Bounds from closed walks for the mass-imbalanced Hubbard model on a two-dimensional net with hexagons, 8-rings and five sites per cell at n = 1

Spin-½ electrons move on an infinite two-dimensional lattice with sites A, B, C, D and E in each cell. Each cell's bonds, with the far end's cell offset in brackets, are of four types:
  α: A–C, A–E, with t↑ = 1, t↓ = 0.2
  β: B–D, B–D(0,1), with t↑ = 1, t↓ = 0.2
  γ: B–E, B–C(0,1), with t↑ = 1, t↓ = 0.2
  δ: D–A(1,1), with t↑ = 0.5, t↓ = 0.1
Coordination numbers are 3 for A and D, 4 for B, and 2 for C and E.

  H = Σ_bonds [−t↑ T↑_ij − t↓ T↓_ij] + Σ_sites U d_i,

with T↑_ij = c†_i↑ c_j↑ + h.c., T↓_ij = c†_i↓ c_j↓ + h.c., n_i = n_i↑ + n_i↓ and d_i = n_i↑ n_i↓. Here U = 4. There is n = 1 electron per site, with any magnetization, and e is the ground-state energy per site. What do closed walks prove about e and ⟨d⟩?

Bounds are rounded outwards (lower ones down, upper ones up). Gaps come from the printed bounds, as does the percentage after “at least”, which is rounded down.

The Langer–Mattis bound. The lattice is bipartite, with A and B on one side and C, D and E on the other, so averaging over particle–hole conjugation makes every ⟨n_iσ⟩ = ½. Then b_iσ = (2n_i,−σ − 1)c_iσ has {b, b†} = 1 and ⟨{c, b†}⟩ = 0, so c and b obey Pauli's principle as two orbitals would. Since d = (c†b + b†c)/4 + n_σ/2, H is quadratic in them apart from U/4 per site, and a level ε of the spin-up hopping matrix gives the block [[ε, 5/6], [5/6, 0]] for spin up and 0.2 times that for spin down, with U shared in the ratio of the hoppings. Filling the negative levels gives
  e ≥ 1 − avg √(0.36ε² + 1),
where avg is the mean over that matrix's spectrum. Freezing the down spins on either sublattice, with equal probability, puts the up spins in a staggered potential ±2, so
  e ≤ 1 − avg √(0.25ε² + 1).

At wave vector k the levels solve ε⁵ − (6.25 + 2 cos k₂)ε³ + (6.5 − cos k₁ + 2 cos k₂ − 2 cos(k₁ + k₂) − cos(k₁ + 2k₂))ε = 0. Let w count the walks of j steps to each site, weighted by the product of their t. Then Σw², averaged over the start, is M_2j = avg ε^2j.
  From A, by j:
    1: 1 on C, E; 0.5 on D(−1,−1). Σw² = 2.25.
    2: 2.25 on A; 1 on B(0,−1), B; 0.5 on B(−1,−2), B(−1,−1). Σw² = 7.5625.
    3: 3.25 on C, E; 2.125 on D(−1,−1); 2 on D; 1 on D(0,−1), E(0,−1), C(0,1), D(0,1); 0.5 on D(−1,−2), E(−1,−2), C(−1,−1), E(−1,−1), C(−1,0), D(−1,0). Σw² = 35.140625.
    4: 7.5625 on A; 7.25 on B(0,−1), B; 3.625 on B(−1,−2), B(−1,−1); 1.25 on A(0,−1), A(0,1); 1 on A(−1,−1), B(0,−2), B(0,1), A(1,1); 0.5 on B(−1,−3), A(−1,−2), A(−1,0), B(−1,0), A(1,0), A(1,2). Σw² = 50489/256.
  From B, by j:
    1: 1 on D, E, C(0,1), D(0,1). Σw² = 4.
    2: 4 on B; 1 on B(0,−1), A, A(0,1), B(0,1); 0.5 on A(1,1), A(1,2). Σw² = 20.5.
    3: 5.25 on D, D(0,1); 5 on E, C(0,1); 2 on C, E(0,1); 1 on D(0,−1), E(0,−1), C(0,2), D(0,2); 0.5 on D(−1,−1), D(−1,0), C(1,1), E(1,1), C(1,2), E(1,2). Σw² = 118.625.
    4: 20.5 on B; 9.25 on B(0,−1), B(0,1); 7.25 on A, A(0,1); 3.625 on A(1,1), A(1,2); 1 on B(−1,−1), B(0,−2), A(0,−1), A(0,2), B(0,2), B(1,1); 0.5 on B(−1,−2), B(−1,0), A(1,0), B(1,0), B(1,2), A(1,3). Σw² = 730.28125.
  From C (and likewise E), by j:
    1: 1 on B(0,−1), A. Σw² = 2.
    2: 2 on C; 1 on D(0,−1), E(0,−1), D, E; 0.5 on D(−1,−1). Σw² = 8.25.
    3: 5 on B(0,−1); 3.25 on A; 2 on B; 1 on B(0,−2), A(0,−1); 0.5 on B(−1,−2), B(−1,−1), A(1,0), A(1,1). Σw² = 42.5625.
    4: 8.25 on C; 7.25 on D; 6.25 on D(0,−1); 6 on E(0,−1); 5.25 on E; 2.625 on D(−1,−1); 2 on C(0,−1), C(0,1), D(0,1); 1 on D(−1,−2), D(0,−2), E(0,−2); 0.5 on E(−1,−2), C(−1,−1), E(−1,−1), C(−1,0), D(−1,0), C(1,0), E(1,0), C(1,1), E(1,1). Σw² ≈ 247.39.
  From D, by j:
    1: 1 on B(0,−1), B; 0.5 on A(1,1). Σw² = 2.25.
    2: 2.25 on D; 1 on D(0,−1), E(0,−1), C, E, C(0,1), D(0,1); 0.5 on C(1,1), E(1,1). Σw² = 11.5625.
    3: 5.25 on B(0,−1), B; 2.125 on A(1,1); 2 on A; 1 on B(0,−2), A(0,−1), A(0,1), B(0,1); 0.5 on A(1,0), B(1,0), B(1,1), A(1,2). Σw² = 68.640625.
    4: 11.5625 on D; 7.25 on C, E; 6.5 on D(0,−1), D(0,1); 6.25 on E(0,−1), C(0,1); 2.625 on C(1,1), E(1,1); 2 on C(0,−1), E(0,1); 1 on 8 sites; 0.5 on 6 sites. Σw² ≈ 432.72.
Carried on to j = 6, this gives M_2 = (2.25 + 4 + 2 × 2 + 2.25)/5 = 2.5, M_4 = (7.5625 + 20.5 + 2 × 8.25 + 11.5625)/5 = 11.225, M_6 = 61.50625, M_8 ≈ 371.00, M_10 ≈ 2351.4 and M_12 ≈ 15348. Numbers marked ≈ are rounded from exact fractions, which the later steps use.

In x = ε², the square root has negative even derivatives and positive odd ones. So Gauss's quadrature overestimates its mean, and Radau's, with an extra node at x = 0, underestimates it.
  One Gauss node, at M_2: e ≥ 1 − √(0.36 × 2.5 + 1) ≥ −0.3785.
  One Radau node, at M_4/M_2 = 4.49 with weight M_2²/M_4 = 250/449: 1 − (199/449) × 1 − (250/449)√(0.25 × 4.49 + 1) gives e ≤ −0.2543.
More nodes are zeros of the orthogonal polynomials P_(j+1) = εP_j − a_j P_(j−1), with a_j = 2.5, 1.99, 11106/4975, ≈1.8170, ≈1.4023, ≈2.9792. An equation with ≈ has rounded coefficients, and the nodes solve the exact one. Each sum is of weight × square root, and its bound is certified from unrounded values.
  Gauss, to M_6: 3980x² − 26755x + 22212 = 0 at 0.97023 and 5.75213; 0.68009 × 1.16159 + 0.31991 × 1.75236 ≈ 1.35058, so e ≥ −0.3506.
  Radau, to M_8: 22212x² − 189677x + 305179 = 0 at 2.15051 and 6.38888; 0.26318 × 1.00000 + 0.52083 × 1.24001 + 0.21599 × 1.61159 ≈ 1.25710, so e ≤ −0.2571.
  Gauss, to M_10: x³ − 9.9417x² + 23.166x − 7.8261 ≈ 0 at 0.40552, 2.91455 and 6.62163; 0.42853 × 1.07051 + 0.39325 × 1.43152 + 0.17822 × 1.83951 ≈ 1.34953, so e ≥ −0.3496.
  Radau, to M_12: x³ − 12.921x² + 48.606x − 48.758 ≈ 0 at 1.59793, 4.42088 and 6.90204; 0.22093 × 1.00000 + 0.44676 × 1.18300 + 0.20454 × 1.45094 + 0.12777 × 1.65091 ≈ 1.25716, so e ≤ −0.2571.
Walks of 16, 24 or 32 steps give −0.3495 ≤ e ≤ −0.2571, in <0.1 s. By Radau's rule the lower formula is at most −0.3494.

Anderson's bound instead spreads one cell of H − μN over equivalent terms of an operator h on the sites D00 B10 A11 C11 D11 E11, numbered from 1, and takes its lowest level over all particle numbers. Sites are named by position, so B10 is site B of cell (1,0). The best weights, at μ = 2, round to
  h = −0.29 T↓_34 − 0.11 T↓_36 − 0.4 T↓_25 − 0.4 T↓_24 − 0.1 T↓_13 − 1.45 T↑_34 − 0.55 T↑_36 − 2 T↑_25 − 2 T↑_24 − 0.5 T↑_13 + 4 d_3 + 4 d_2 + 7.97 d_4 + 0.03 d_6 − 0.01 d_1 + 4.01 d_5 − 2 n_3 − 2 n_2 − 3.98 n_4 − 0.02 n_6 + 0.01 n_1 − 2.01 n_5.
With 0, 1, 2, … electrons the lowest levels are about 0.00, −5.91, −9.26, −11.00, −12.099, −12.141, −12.139, −12.135, −12.099, −11.01, −9.26, −5.92, 0.00. The proved minimum gives e ≥ [−12.1406 + 2 × 5]/5 ≥ −0.4282. A separate certificate, not shown, has less rounded coefficients, and its own minimum over all particle numbers gives −0.4278.
Below, U varies, and the best bounds' gap is relative to |upper bound|. The upper bound is the better of the frozen state and a staggered Fermi sea.
U | Langer–Mattis | cluster | upper bound | gap
1 | −0.6302 | −0.7924 | −0.5707 | 10%
2 | −0.5055 | −0.6312 | −0.3883 | 30%
4 | −0.3495 | −0.4278 | −0.2571 | 36%
8 | −0.2066 | −0.2481 | −0.1468 | 41%
16 | −0.1099 | −0.1305 | −0.0768 | 43%
The cluster is better in no row. At large U the two formulas tend to −1.8/|U| and −1.25/|U|.

At U = 4, a matrix-product state of bond dimension 120 on independent strips improves the upper bound to −0.2780, so at least 22% of the gap between the two 32-step bounds lies on the upper side. Thus −0.3495 ≤ e ≤ −0.2780. The lower bound comes from walks of 32 steps, by a separate certificate that is not shown. Since e is concave in U with slope ⟨d⟩, the chord to U = 8 gives ⟨d⟩ ≥ (−0.2066 + 0.2780)/4 ≥ 0.017, and that to U = 2 gives ⟨d⟩ ≤ (−0.2780 + 0.5055)/2 ≤ 0.114. Uncertified, the lower formula's slope is 0.057, and the best trial state has 0.053.